# What squares of pair operators can't prove: two N–H σ bonds and two lone pairs of nitrosamine

Nitrosamine (H₂N₂O, SMILES NN=O, with its heavy atoms numbered from the left). It lies in the xy plane. Bond lengths in Å: N1–H4 1.02; N1–H5 1.01. We keep 8 electrons in 6 localized RHF/6-31G* orbitals, and freeze the other 16. Filled in the mean field: 1 = σ(N1–H5), 2 = σ(N1–H4), 3 = p(O), 4 = pz(N1). Empty: 5 = σ*(N1–H4), 6 = σ*(N1–H5). Only the repulsion integrals that round to at least 20 millihartree in size are kept, and the mean field of the others is included in h.

H = Σ h_pq E_pq + ½ Σ (pq|rs) (E_pq E_rs − δ_qr E_ps), where E_pq = a†_p↑ a_q↑ + a†_p↓ a_q↓. It is defined by these rounded integrals, in units of 10 millihartree, with h_pq = h_qp and (pq|rs) = (qp|rs) = (rs|pq). Any others are zero.
h11 = −405, h22 = −411, h33 = −270, h44 = −367, h55 = −291, h66 = −286, h12 = −22, h13 = 2, h15 = −5, h16 = −59, h23 = −2, h25 = −52, h26 = −2, h56 = −3
(11|11) = 79, (11|22) = 47, (11|33) = 20, (11|44) = 53, (11|55) = 44, (11|66) = 69, (22|22) = 78, (22|33) = 24, (22|44) = 53, (22|55) = 68, (22|66) = 44, (33|33) = 77, (33|44) = 26, (33|55) = 23, (33|66) = 20, (44|44) = 60, (44|55) = 48, (44|66) = 48, (55|55) = 66, (55|66) = 41, (66|66) = 67
(12|12) = 2, (14|14) = 5, (15|15) = 2, (16|16) = 17, (24|24) = 5, (25|25) = 17, (26|26) = 2, (45|45) = 2, (46|46) = 2, (56|56) = 2
(11|12) = 2, (11|16) = 6, (11|25) = 12, (11|26) = 3, (11|36) = −2, (22|12) = 2, (22|15) = 3, (22|16) = 12, (22|25) = 7, (22|35) = −2, (33|16) = 3, (33|26) = −2, (33|35) = 3, (33|36) = 3, (44|12) = 2, (44|16) = 13, (44|25) = 13, (44|56) = −2, (55|15) = 2, (55|16) = 11, (66|25) = 11, (66|26) = 2, (66|36) = −2
(12|15) = 2, (12|16) = 2, (12|25) = 2, (14|24) = 2, (14|46) = 3, (15|56) = 2, (16|25) = 5, (24|45) = 3, (26|56) = 2

Proved bounds are rounded outwards, and gaps and percentages come from the printed numbers. Means, estimates and other approximate numbers below are rounded one at a time, so a list of them can miss its exact total in the last digit, and one that shows as zero may just be small.

A lower bound L on the lowest energy E of 8 electrons is proved by writing H − L as a sum of squares |A|² = A†A, plus terms that vanish for 8 electrons. Suppose that each A is a linear combination of annihilators and products of two annihilators, or is the adjoint of one. These are the D and Q conditions on the two-electron density matrix. How high can L be? It can't exceed the mean of H under any linear rule for taking means that gives 1 the mean 1, those vanishing terms the mean 0, and each such square a nonnegative mean, even if no state has those means. The aim is to build such a rule by hand, with as low an energy as possible, and then to find a square of another type that rules it out.

## How pairs couple

The mean-field determinant Φ = |222200⟩ has the energy −2·405 − 2·411 − 2·270 − 2·367 + 79 + 78 + 77 + 60 + 4·47 + 4·20 + 4·53 + 4·24 + 4·53 + 4·26 − 2·2 − 2·5 − 2·5 = −1744. Let P_pp = a_p↓ a_p↑ and P_pq = a_q↓ a_p↑ + a_p↓ a_q↑ remove singlet pairs, and let R_pq = (√2 a_q↑ a_p↑, a_q↓ a_p↑ + a_q↑ a_p↓, √2 a_q↓ a_p↓) remove a triplet pair. Write P12 for P_pq with p = 1 and q = 2, and so on. Each of these operators with p ≠ q is √2 times a normalized one.

H moves a normalized pair from the filled orbitals i, j to the empty orbitals a, b with the amplitude (ia|jb) + (ib|ja) for a singlet and (ia|jb) − (ib|ja) for a triplet, except that each doubly occupied orbital brings a factor 1/√2. Where that factor occurs once, we use 0.7, which keeps the numbers rational and just shrinks that excitation by 1%.

| singlet from | to 55 | to 56 | to 66 |
| --- | --- | --- | --- |
| 11 | 2 | 0 | 17 |
| 12 | 0 | 5 | 0 |
| 13 | 0 | 0 | 0 |
| 14 | 0 | 0 | 0 |
| 22 | 17 | 0 | 2 |
| 23 | 0 | 0 | 0 |
| 24 | 0 | 0 | 0 |
| 33 | 0 | 0 | 0 |
| 34 | 0 | 0 | 0 |
| 44 | 2 | 0 | 2 |

| triplet from | to 56 |
| --- | --- |
| 12 | −5 |
| 13 | 0 |
| 14 | 0 |
| 23 | 0 |
| 24 | 0 |
| 34 | 0 |

## A density matrix that no state has

In a real state, each excitation with the amplitude t has to be paid for with a probability t² of being excited. But pair operators can't tell whether several excitations share the same probability. Choose some filled orbitals and as many empty ones, and let Ω be Φ with all the electrons of the first moved into the second. Match the pairs in the first set one-to-one with those in the second, singlets with singlets and triplets with triplets, and let χ be the sum of those pair excitations of Φ, each with the sign that lowers the energy. Then take means with
ρ = (|Φ⟩⟨Φ| + t |χ⟩⟨Φ| + t |Φ⟩⟨χ| + t² |Ω⟩⟨Ω|)/(1 + t²).
With two or more orbitals in each set, this isn't a positive operator. But if A removes two electrons, with the vectors of coefficients x on the chosen filled pairs and y on the chosen empty ones, then |AΦ| ≥ |x|, |AΩ| ≥ |y| and |⟨Aχ|AΦ⟩| ≤ |x||y|. So the mean of |A|² is at least (|x| − t|y|)²/(1 + t²) ≥ 0. The same holds if A adds two, with x and y exchanged, and operators that add or remove one electron don't see χ at all. With v = −⟨χ|H|Φ⟩, which is the sum of the sizes of the matched amplitudes with each triplet counted three times, and Δ for the energy of Ω above Φ, the mean of H lies (2tv − t²Δ)/(1 + t²) below that in Φ. The best t makes this √(Δ²/4 + v²) − Δ/2. Of the choices that empty just one orbital, the table has only the main ones.

| emptied | filled | v for the best matching | Δ | lowering |
| --- | --- | --- | --- | --- |
| 1 | 6 | 17 | 200 | 1.43 |
| 2 | 5 | 17 | 198 | 1.45 |
| 12 | 56 | 17 + 5 + 17 + 3·5 = 54 | 398 | 7.20 |
| 13 | 56 | 17 | 453 | 0.64 |
| 14 | 56 | 17 + 2 = 19 | 354 | 1.02 |
| 23 | 56 | 17 | 470 | 0.61 |
| 24 | 56 | 17 + 2 = 19 | 355 | 1.01 |
| 34 | 56 | 2 | 416 | 0.01 |

The best choice has Ω = |002222⟩ and
χ = (−P66†P11 − 0.5 P56†P12 − P55†P22 + 0.5 R56†·R12) Φ.
The best t is the unrounded lowering divided by v, so take t = 0.13. The mean of H is then −1744 − 7.3138/1.0169 ≤ −1751.19, and no proof from these squares can give a higher L.

For comparison, diagonalizing gives E ≈ −1747.44, and solving the semidefinite program shows that the best such proof gives L ≈ −1751.81 (both computed, not proved). So the true correlation energy is about 3.44, these squares allow 7.81, and ρ accounts for 86% of the difference.

## Looking for a square that it makes negative

The flaw in ρ is that one rare event, Ω, supports many excitations at once. An operator that undoes one electron's excitation can see that, because it meets every pair excitation that this electron is part of. So try squares of A + Σ c B, where A is E_ia, or the spin vector S_ia = ½ a_i† σ a_a with σ the Pauli matrices, and each B is an excitation E_bj or S_bj. Here i and j are among the orbitals that Ω empties, and a and b among those that it fills. Leaving out the factor 1/(1 + t²), the mean of |E_ia|² is 2t², from Ω, that of |E_bj|² is 2, from Φ, and that of E_ia†E_bj is t m, where m = ⟨χ|E_ai E_bj|Φ⟩. Different B have no cross terms. The best coefficients are therefore c = −t m/2, and leave (2 − Σ m²/2) t². For spin vectors, with m = ⟨χ|S_ai·S_bj|Φ⟩, each 2 becomes 1.5.

| A | m | lowest mean, divided by t² |
| --- | --- | --- |
| E16 | −2 with E61, −4 with E52 | −8.00 |
| E25 | −4 with E61, −2 with E52 | −8.00 |

The lowest mean is exactly zero for the other choices of A, which are E15, E26, S15, S16, S25 and S26.

So ρ fails the G condition. Take the square |E16 + 0.13 E61 + 0.26 E52|². Its values in Φ, between Φ and χ, and in Ω are 0.169, −1.3 and 2, so its mean is
(0.169 − 2.6 t + 2 t²)/(1 + t²) ≈ −0.13.
A square can't have a negative mean in any state, so no state, pure or mixed, has the one- and two-electron density matrices of ρ.

## What such squares add to the proof

A square can raise L only if it is negative under every rule that reaches L, and it stays useful in a tight proof only if it is nearly zero in the true ground state. These can pull apart, so beside each of the most negative ones, up to five in all, try the same operators with the coefficients that make it smallest in the ground state. The last column is the rise in the best L when that one square is allowed too (computed, not proved).

| operator to square | mean with ρ | mean in the ground state | rise in L |
| --- | --- | --- | --- |
| E16 + 0.13 E61 + 0.26 E52 | −0.133 | 0.105 | 0.51 |
| E16 + 0.08 E61 + 0.04 E52 | −0.033 | 0.000 | 1.51 |
| E25 + 0.26 E61 + 0.13 E52 | −0.133 | 0.105 | 0.50 |
| E25 + 0.04 E61 + 0.08 E52 | −0.033 | 0.000 | 1.41 |

## Result

It is proved that squares of pair operators alone can't give a bound above −1751.19 for this Hamiltonian, which is about 38 millihartree below the computed E. With all the squares in the last table they would give about −1748.89, and with every square of a one-electron operator (the full G condition) about −1747.51.

# The same method for two N–H σ bonds and two lone pairs of nitrosamine with its N1–N2 bond stretched to 1.80 Å

Nitrosamine (H₂N₂O, SMILES NN=O, with its heavy atoms numbered from the left), with its N1–N2 bond stretched from 1.31 to 1.80 Å. It lies in the xy plane. Bond lengths in Å: N1–H4 1.02; N1–H5 1.01. We keep 8 electrons in 6 localized RHF/6-31G* orbitals, and freeze the other 16. Filled in the mean field: 1 = σ(N1–H5), 2 = σ(N1–H4), 3 = p(O), 4 = pz(N1). Empty: 5 = σ*(N1–H4), 6 = σ*(N1–H5). Only the repulsion integrals that round to at least 20 millihartree in size are kept, and the mean field of the others is included in h.

H = Σ h_pq E_pq + ½ Σ (pq|rs) (E_pq E_rs − δ_qr E_ps), where E_pq = a†_p↑ a_q↑ + a†_p↓ a_q↓. It is defined by these rounded integrals, in units of 10 millihartree, with h_pq = h_qp and (pq|rs) = (qp|rs) = (rs|pq). Any others are zero.
h11 = −398, h22 = −401, h33 = −259, h44 = −355, h55 = −282, h66 = −278, h12 = −26, h15 = −2, h16 = −56, h23 = −1, h25 = −52, h26 = −2, h35 = −2, h36 = −3, h56 = 3
(11|11) = 77, (11|22) = 46, (11|33) = 19, (11|44) = 55, (11|55) = 44, (11|66) = 68, (22|22) = 77, (22|33) = 21, (22|44) = 55, (22|55) = 67, (22|66) = 44, (33|33) = 74, (33|44) = 22, (33|55) = 20, (33|66) = 18, (44|44) = 61, (44|55) = 49, (44|66) = 49, (55|55) = 66, (55|66) = 42, (66|66) = 67
(14|14) = 6, (15|15) = 2, (16|16) = 16, (24|24) = 6, (25|25) = 16, (26|26) = 2, (45|45) = 2, (46|46) = 2, (56|56) = 2
(11|12) = 2, (11|15) = −3, (11|16) = 7, (11|25) = 11, (11|26) = 3, (11|56) = −2, (22|12) = 2, (22|15) = 3, (22|16) = 11, (22|25) = 7, (22|26) = −3, (22|56) = −2, (33|16) = 2, (33|35) = 2, (33|36) = 3, (44|12) = 3, (44|16) = 13, (44|25) = 13, (44|56) = −2, (55|15) = 3, (55|16) = 11, (55|26) = −2, (55|56) = −2, (66|15) = −2, (66|25) = 11, (66|26) = 3, (66|56) = −2
(12|16) = 2, (12|25) = 2, (14|24) = 3, (14|46) = 3, (15|56) = 2, (16|25) = 5, (16|56) = −2, (24|45) = 3, (26|56) = 2

A lower bound L on the lowest energy E of 8 electrons is proved by writing H − L as a sum of squares |A|² = A†A, plus terms that vanish for 8 electrons. Suppose that each A is a linear combination of annihilators and products of two annihilators, or is the adjoint of one.

## How pairs couple

The mean-field determinant Φ = |222200⟩ has the energy −2·398 − 2·401 − 2·259 − 2·355 + 77 + 77 + 74 + 61 + 4·46 + 4·19 + 4·55 + 4·21 + 4·55 + 4·22 − 2·6 − 2·6 = −1689.

| singlet from | to 55 | to 56 | to 66 |
| --- | --- | --- | --- |
| 11 | 2 | 0 | 16 |
| 12 | 0 | 5 | 0 |
| 13 | 0 | 0 | 0 |
| 14 | 0 | 0 | 0 |
| 22 | 16 | 0 | 2 |
| 23 | 0 | 0 | 0 |
| 24 | 0 | 0 | 0 |
| 33 | 0 | 0 | 0 |
| 34 | 0 | 0 | 0 |
| 44 | 2 | 0 | 2 |

| triplet from | to 56 |
| --- | --- |
| 12 | −5 |
| 13 | 0 |
| 14 | 0 |
| 23 | 0 |
| 24 | 0 |
| 34 | 0 |

## A density matrix that no state has

Of the choices that empty just one orbital, the table has only the main ones.

| emptied | filled | v for the best matching | Δ | lowering |
| --- | --- | --- | --- | --- |
| 1 | 6 | 16 | 198 | 1.28 |
| 2 | 5 | 16 | 195 | 1.30 |
| 12 | 56 | 16 + 5 + 16 + 3·5 = 52 | 397 | 6.70 |
| 13 | 56 | 16 | 492 | 0.52 |
| 14 | 56 | 16 + 2 = 18 | 341 | 0.95 |
| 23 | 56 | 16 | 502 | 0.51 |
| 24 | 56 | 16 + 2 = 18 | 343 | 0.94 |
| 34 | 56 | 2 | 426 | 0.01 |

The best choice has Ω = |002222⟩ and
χ = (−P66†P11 − 0.5 P56†P12 − P55†P22 + 0.5 R56†·R12) Φ.
The best t is the unrounded lowering divided by v, so take t = 0.13. The mean of H is then −1689 − 6.8107/1.0169 ≤ −1695.69, and no proof from these squares can give a higher L.

For comparison, diagonalizing gives E ≈ −1692.07, and solving the semidefinite program shows that the best such proof gives L ≈ −1696.16 (both computed, not proved). So the true correlation energy is about 3.07, these squares allow 7.16, and ρ accounts for 89% of the difference.

## Looking for a square that it makes negative

| A | m | lowest mean, divided by t² |
| --- | --- | --- |
| E16 | −2 with E61, −4 with E52 | −8.00 |
| E25 | −4 with E61, −2 with E52 | −8.00 |

The lowest mean is exactly zero for the other choices of A, which are E15, E26, S15, S16, S25 and S26.

So ρ fails the G condition. Take the square |E16 + 0.13 E61 + 0.26 E52|². Its values in Φ, between Φ and χ, and in Ω are 0.169, −1.3 and 2, so its mean is
(0.169 − 2.6 t + 2 t²)/(1 + t²) ≈ −0.13.
A square can't have a negative mean in any state, so no state, pure or mixed, has the one- and two-electron density matrices of ρ.

## What such squares add to the proof

The last column is the rise in the best L when that one square is allowed too (computed, not proved).

| operator to square | mean with ρ | mean in the ground state | rise in L |
| --- | --- | --- | --- |
| E16 + 0.13 E61 + 0.26 E52 | −0.133 | 0.105 | 0.46 |
| E16 + 0.08 E61 + 0.04 E52 | −0.033 | 0.000 | 1.41 |
| E25 + 0.26 E61 + 0.13 E52 | −0.133 | 0.105 | 0.46 |
| E25 + 0.04 E61 + 0.08 E52 | −0.033 | 0.000 | 1.38 |

## Result

It is proved that squares of pair operators alone can't give a bound above −1695.69 for this Hamiltonian, which is about 36 millihartree below the computed E. With all the squares in the last table they would give about −1693.49, and with every square of a one-electron operator (the full G condition) about −1692.15.

# The same method for 8 electrons in 6 orbitals of CrFO₃⁻

CrFO₃⁻, tetrahedral at the metal. Bond lengths in Å: Cr–O3, Cr–O5 1.63. We keep 8 electrons in 6 localized RHF/def2-SVP orbitals, and freeze the other 50. Filled in the mean field: 1 = σ(Cr–O3), 2 = p(O3), 3 = p(O5), 4 = π(Cr–O3). Empty: 5 = π*(Cr–O3), 6 = σ*(O3–Cr–O5). Only the repulsion integrals that round to at least 20 millihartree in size are kept, and the mean field of the others is included in h.

H = Σ h_pq E_pq + ½ Σ (pq|rs) (E_pq E_rs − δ_qr E_ps), where E_pq = a†_p↑ a_q↑ + a†_p↓ a_q↓. It is defined by these rounded integrals, in units of 10 millihartree, with h_pq = h_qp and (pq|rs) = (qp|rs) = (rs|pq). Any others are zero.
h11 = −407, h22 = −374, h33 = −246, h44 = −364, h55 = −288, h66 = −301, h13 = −1, h14 = −7, h15 = −16, h16 = −40, h23 = −3, h26 = 2, h34 = −2, h35 = 14, h45 = −29, h46 = 20, h56 = 2
(11|11) = 71, (11|22) = 59, (11|33) = 26, (11|44) = 58, (11|55) = 50, (11|66) = 51, (22|22) = 68, (22|33) = 22, (22|44) = 58, (22|55) = 39, (22|66) = 42, (33|33) = 68, (33|44) = 23, (33|55) = 33, (33|66) = 36, (44|44) = 60, (44|55) = 43, (44|66) = 43, (55|55) = 59, (55|66) = 51, (66|66) = 51
(12|12) = 4, (14|14) = 5, (15|15) = 3, (16|16) = 12, (24|24) = 3, (35|35) = 3, (45|45) = 9, (46|46) = 5
(11|15) = 3, (11|16) = 8, (11|35) = −5, (11|36) = −2, (11|45) = 4, (11|46) = −2, (22|14) = 2, (22|15) = 6, (22|16) = 12, (22|26) = −2, (22|35) = −3, (22|45) = 10, (22|46) = −7, (33|15) = −2, (33|16) = −5, (33|35) = 8, (33|36) = 3, (33|45) = −4, (33|46) = 3, (44|14) = 2, (44|15) = 4, (44|16) = 9, (44|35) = −3, (44|45) = 9, (44|46) = −6, (55|15) = −4, (55|16) = −8, (55|35) = −6, (55|36) = −2, (55|45) = −7, (55|46) = 4, (66|14) = −2, (66|15) = −2, (66|16) = −4, (66|35) = −3, (66|45) = −3, (66|46) = 2
(12|26) = 2, (14|15) = 2, (14|16) = 2, (14|45) = 3, (15|16) = 5, (15|45) = 4, (15|46) = −2, (16|45) = 8, (16|46) = −6, (45|46) = −5

A lower bound L on the lowest energy E of 8 electrons is proved by writing H − L as a sum of squares |A|² = A†A, plus terms that vanish for 8 electrons. Suppose that each A is a linear combination of annihilators and products of two annihilators, or is the adjoint of one.

## How pairs couple

The mean-field determinant Φ = |222200⟩ has the energy −2·407 − 2·374 − 2·246 − 2·364 + 71 + 68 + 68 + 60 + 4·59 + 4·26 + 4·58 + 4·22 + 4·58 + 4·23 − 2·4 − 2·5 − 2·3 = −1555.

| singlet from | to 55 | to 56 | to 66 |
| --- | --- | --- | --- |
| 11 | 3 | 7 | 12 |
| 12 | 0 | 0 | 0 |
| 13 | 0 | 0 | 0 |
| 14 | 5.6 | 6 | −8.4 |
| 22 | 0 | 0 | 0 |
| 23 | 0 | 0 | 0 |
| 24 | 0 | 0 | 0 |
| 33 | 3 | 0 | 0 |
| 34 | 0 | 0 | 0 |
| 44 | 9 | −7 | 5 |

| triplet from | to 56 |
| --- | --- |
| 12 | 0 |
| 13 | 0 |
| 14 | −10 |
| 23 | 0 |
| 24 | 0 |
| 34 | 0 |

## A density matrix that no state has

Of the choices that empty just one orbital, the table has only the main ones.

| emptied | filled | v for the best matching | Δ | lowering |
| --- | --- | --- | --- | --- |
| 1 | 6 | 12 | 112 | 1.27 |
| 4 | 5 | 9 | 87 | 0.92 |
| 12 | 56 | 12 | 277 | 0.52 |
| 13 | 56 | 12 + 3 = 15 | 209 | 1.07 |
| 14 | 56 | 12 + 6 + 9 + 3·10 = 57 | 269 | 11.58 |
| 23 | 56 | 3 | 192 | 0.05 |
| 24 | 56 | 9 | 272 | 0.30 |
| 34 | 56 | 3 + 7 = 10 | 194 | 0.51 |

The best choice has Ω = |022022⟩ and
χ = (−P66†P11 − 0.5 P56†P14 − P55†P44 + 0.5 R56†·R14) Φ.
The best t is the unrounded lowering divided by v, so take t = 0.2. The mean of H is then −1555 − 12.04/1.04 ≤ −1566.57, and no proof from these squares can give a higher L.

For comparison, diagonalizing gives E ≈ −1562.20, and solving the semidefinite program shows that the best such proof gives L ≈ −1579.02 (both computed, not proved). So the true correlation energy is about 7.20, these squares allow 24.02, and ρ accounts for 26% of the difference.

## Looking for a square that it makes negative

| A | m | lowest mean, divided by t² |
| --- | --- | --- |
| E16 | −2 with E61, −4 with E54 | −8.00 |
| E45 | −4 with E61, −2 with E54 | −8.00 |

The lowest mean is exactly zero for the other choices of A, which are E15, E46, S15, S16, S45 and S46.

So ρ fails the G condition. Take the square |E16 + 0.2 E61 + 0.4 E54|². Its values in Φ, between Φ and χ, and in Ω are 0.4, −2 and 2, so its mean is
(0.4 − 4 t + 2 t²)/(1 + t²) ≈ −0.31.
A square can't have a negative mean in any state, so no state, pure or mixed, has the one- and two-electron density matrices of ρ.

## What such squares add to the proof

The last column is the rise in the best L when that one square is allowed too (computed, not proved).

| operator to square | mean with ρ | mean in the ground state | rise in L |
| --- | --- | --- | --- |
| E16 + 0.2 E61 + 0.4 E54 | −0.308 | 0.203 | 1.72 |
| E16 + 0.06 E61 + 0.14 E54 | −0.140 | 0.031 | 0.57 |
| E45 + 0.4 E61 + 0.2 E54 | −0.308 | 0.198 | 0.12 |
| E45 + 0.14 E61 + 0.12 E54 | −0.165 | 0.049 | 0.00 |

## Result

It is proved that squares of pair operators alone can't give a bound above −1566.57 for this Hamiltonian, which is about 44 millihartree below the computed E. With all the squares in the last table they would give about −1577.30, and with every square of a one-electron operator (the full G condition) about −1562.42.